Young-diagram inequalities for an SU(4) strip with three sites, three triangles and four squares per cell

For each n ∈ ℤ, the sites aₙ, bₙ and cₙ have four states (colours), P swaps two sites, and

H = Σₙ [P(aₙ, bₙ) + P(bₙ, cₙ) + P(aₙ, cₙ) + P(aₙ, aₙ₊₁) + P(cₙ, cₙ₊₁) + P(bₙ, aₙ₊₁) + P(cₙ, bₙ₊₁)].

Bound the ground-state energy per cell, e, in exact rationals.

Bounds are rounded outwards (lower ones down, upper ones up), but values after ≈ are rounded to the nearest. The gap and percentages come from the printed bounds.

Averaged over n, let x = ⟨P(aₙ, bₙ) + P(bₙ, cₙ)⟩/2, y = ⟨P(aₙ, cₙ)⟩, z = ⟨P(aₙ, aₙ₊₁) + P(cₙ, cₙ₊₁)⟩/2 and u = ⟨P(bₙ, aₙ₊₁) + P(cₙ, bₙ₊₁)⟩/2, so that e = 2x + y + 2z + 2u. A block here is two groups of sites, with one coupling inside each and one between them. The sum P(A) of all swaps in a group equals Σ(column − row) over the boxes of its Young diagram, which has at most four rows and is written by row lengths. The swaps across are P(A; B) = P(A ∪ B) − P(A) − P(B), and α⊗β → γ gives the diagrams of A, B and A ∪ B. A block's lowest level, averaged over its images under the lattice's symmetries, is a linear inequality on the means, and a linear program combines these.

Single bonds give x ≥ −1, y ≥ −1, z ≥ −1 and u ≥ −1, so e ≥ −2 − 1 − 2 − 2 = −7. Such blocks of three or four gain nothing in x, y, z and u alone.

Blocks of five sites:
- P(a₁, b₁, b₂; c₁, a₂) is least for [21]⊗[11] → [2111], at −5 − 0 + 1 = −4, so 2x + y + z + 2u ≥ −4 (the last optimum had −6).
- P(a₁, b₁, c₂; c₁, a₂) is least for [21]⊗[11] → [2111], at −5 − 0 + 1 = −4, so x + 2y + 2z + u ≥ −4 (was −6).
- P(a₁, b₁, b₂, a₃; a₂) is least for [211]⊗[1] → [2111], at −5 + 2 = −3, so x + 2z + u ≥ −3 (was −4).
Then e = (2/3)(2x + y + z + 2u) + (1/6)(x + 2y + 2z + u) + (1/2)(x + 2z + u) ≥ −8/3 − 2/3 − 3/2 = −29/6 ≈ −4.8333. An optimal point is x = −5/6, y = −1/2, z = −5/6, u = −1/2.

Blocks of up to six sites:
- P(a₁, b₁, b₂, c₂; c₁, a₂) is least for [211]⊗[2] → [2211], at −5 + 2 − 1 = −4, tied with [22]⊗[11] → [2211], [22]⊗[2] → [222] and [31]⊗[11] → [3111], so x + y + z + u ≥ −2 (was −8/3).
- P(c₁, a₂, c₂, a₃; b₂) is least for [211]⊗[1] → [2111], at −5 + 2 = −3, so x + u ≥ −3/2.
Then e = (x + y + z + u) + (1/2)(x + 2z + u) + (1/2)(x + u) ≥ −2 − 3/2 − 3/4 = −17/4 = −4.25. An optimal point is x = −1/2, y = 1/4, z = −3/4, u = −1.

Bring in the uncoupled p = ⟨P(cₙ, aₙ₊₂)⟩, which must cancel in the end:
- 2P(a₁, c₁; b₁) − P(a₁, c₁) is least for [11]⊗[1] → [111], at 2(−3 + 1) − (−1) = −3, tied with [2]⊗[1] → [21], so 4x − y ≥ −3.
- P(b₁, b₂, c₂, a₃; c₁, a₂) is least for [211]⊗[2] → [2211], at −5 + 2 − 1 = −4, tied with [22]⊗[11] → [2211], [22]⊗[2] → [222] and [31]⊗[11] → [3111], so 2x + y + 2z + 2u + p ≥ −4.
- 2P(c₁, a₃; b₂) − P(c₁, a₃) is least for [11]⊗[1] → [111], at 2(−3 + 1) − (−1) = −3, tied with [2]⊗[1] → [21], so 4u − p ≥ −3.
Then e = (1/10)(4x − y) + (x + y + z + u) + (1/10)(2x + y + 2z + 2u + p) + (2/5)(x + 2z + u) + (1/10)(4u − p) ≥ −3/10 − 2 − 2/5 − 6/5 − 3/10 = −21/5 = −4.2. An optimal point is x = −7/10, y = 1/5, z = −4/5, u = −7/10, p = 1/5.

Bring in the uncoupled q = ⟨P(aₙ, bₙ₊₁) + P(bₙ, cₙ₊₁)⟩/2 and r = ⟨P(bₙ, aₙ₊₂) + P(cₙ, bₙ₊₂)⟩/2, which must cancel in the end:
- 2P(a₁, b₂; a₂) − P(a₁, b₂) is least for [11]⊗[1] → [111], at 2(−3 + 1) − (−1) = −3, tied with [2]⊗[1] → [21], so 2x + 2z − q ≥ −3.
- P(c₁, a₂, c₂, a₃; b₁, b₂) is least for [211]⊗[2] → [2211], at −5 + 2 − 1 = −4, tied with [22]⊗[11] → [2211], [22]⊗[2] → [222] and [31]⊗[11] → [3111], so 3x + 3u + q + r ≥ −4.
- 2P(b₁, a₃; a₂) − P(b₁, a₃) is least for [11]⊗[1] → [111], at 2(−3 + 1) − (−1) = −3, tied with [2]⊗[1] → [21], so 2z + 2u − r ≥ −3.
Then e = (x + y + z + u) + (1/6)(x + 2z + u) + (1/6)(2x + 2z − q) + (1/6)(3x + 3u + q + r) + (1/6)(2z + 2u − r) ≥ −2 − 1/2 − 1/2 − 2/3 − 1/2 = −25/6 ≈ −4.1667. An optimal point is x = −5/8, y = 1/6, z = −5/6, u = −17/24, p = 1/6, q = 1/12, r = −1/12.

All two-group blocks of up to six among seven consecutive sites (ordered a₁, b₁, c₁, a₂, …), with 12 unknowns, give e ≥ −4.1141 from 9 inequalities, a separate certificate that is not printed. The uncoupled p, q and r were picked with hindsight, by trying subsets of the means in this program's certificate.

From above, take products of antisymmetrized blocks. A swap is −1 inside one, and between blocks its mean is the chance of equal colours. Periods of 1, 2, 3 and 4 cells were searched.
- Single sites, repeated every two cells: give colour 1 to a₁, c₂, colour 2 to b₁, b₂ and colour 3 to c₁, a₂. Then x = 0, y = 0, z = 0 and u = 0, so e ≤ 0.
- Pairs, repeated every four cells: antisymmetrize a₁b₁ in colours {1, 2}, a₂a₃ in colours {3, 4}, b₂c₂ in colours {1, 2}, b₃c₃ in colours {1, 2}, a₄b₄ in colours {3, 4} and c₄c₅ in colours {3, 4}. Then x = (−4×1 + 3×0 + 1/2)/8 = −7/16, y = (3×0 + 1/2)/4 = 1/8, z = (4×0 − 2×1 + 2×1/2)/8 = −1/8 and u = (7×0 + 1/2)/8 = 1/16, so e ≤ −7/8 = −0.875.
- Up to four sites, repeated every four cells: antisymmetrize a₁b₁c₁a₂ in a singlet, b₂c₂a₃b₃ in a singlet and c₃a₄b₄c₄ in a singlet. Then x = (−6×1 + 2×1/4)/8 = −11/16, y = (−2×1 + 2×1/4)/4 = −3/8, z = (−2×1 + 6×1/4)/8 = −1/16 and u = (−4×1 + 4×1/4)/8 = −3/8, so e ≤ −21/8 = −2.625.

Numerically, weighted clusters of 8 sites certify e ≥ −3.848 (1 s for the best cluster tried), and a matrix-product state of bond dimension 32 certifies e ≤ −3.029 (9 s). The gap between the rational bounds −4.1141 (from all two-group blocks) and −21/8 is 1.49, about 31% of the best upper bound's depth below the infinite-temperature energy of 1.75.

The matrix-product state has x = −0.603, y = −0.257, z = −0.403, u = −0.380, p = 0.172, q = 0.216 and r = 0.179 (uncertified).

With coupling J on the u bonds, e = 2x + y + 2z + 2Ju. Keep to coupled pairs. Other blocks then matter too:
- 2P(b₁, a₂; a₁) − P(b₁, a₂) is least for [11]⊗[1] → [111], at 2(−3 + 1) − (−1) = −3, tied with [2]⊗[1] → [21], so 2x + 2z − u ≥ −3.

J | optimal x, y, z, u | e ≥
0 to 1/4 | −2/3, −1, −2/3, 1/3 | −11/3 + (2/3)J
1/4 to 7/9 | −14/19, 1/19, −18/19, −7/19 | −63/19 − (14/19)J
7/9 to 1 | −11/16, 1/4, −3/4, −13/16 | −21/8 − (13/8)J
1 to 4 | −1/2, 1/4, −3/4, −1 | −9/4 − 2J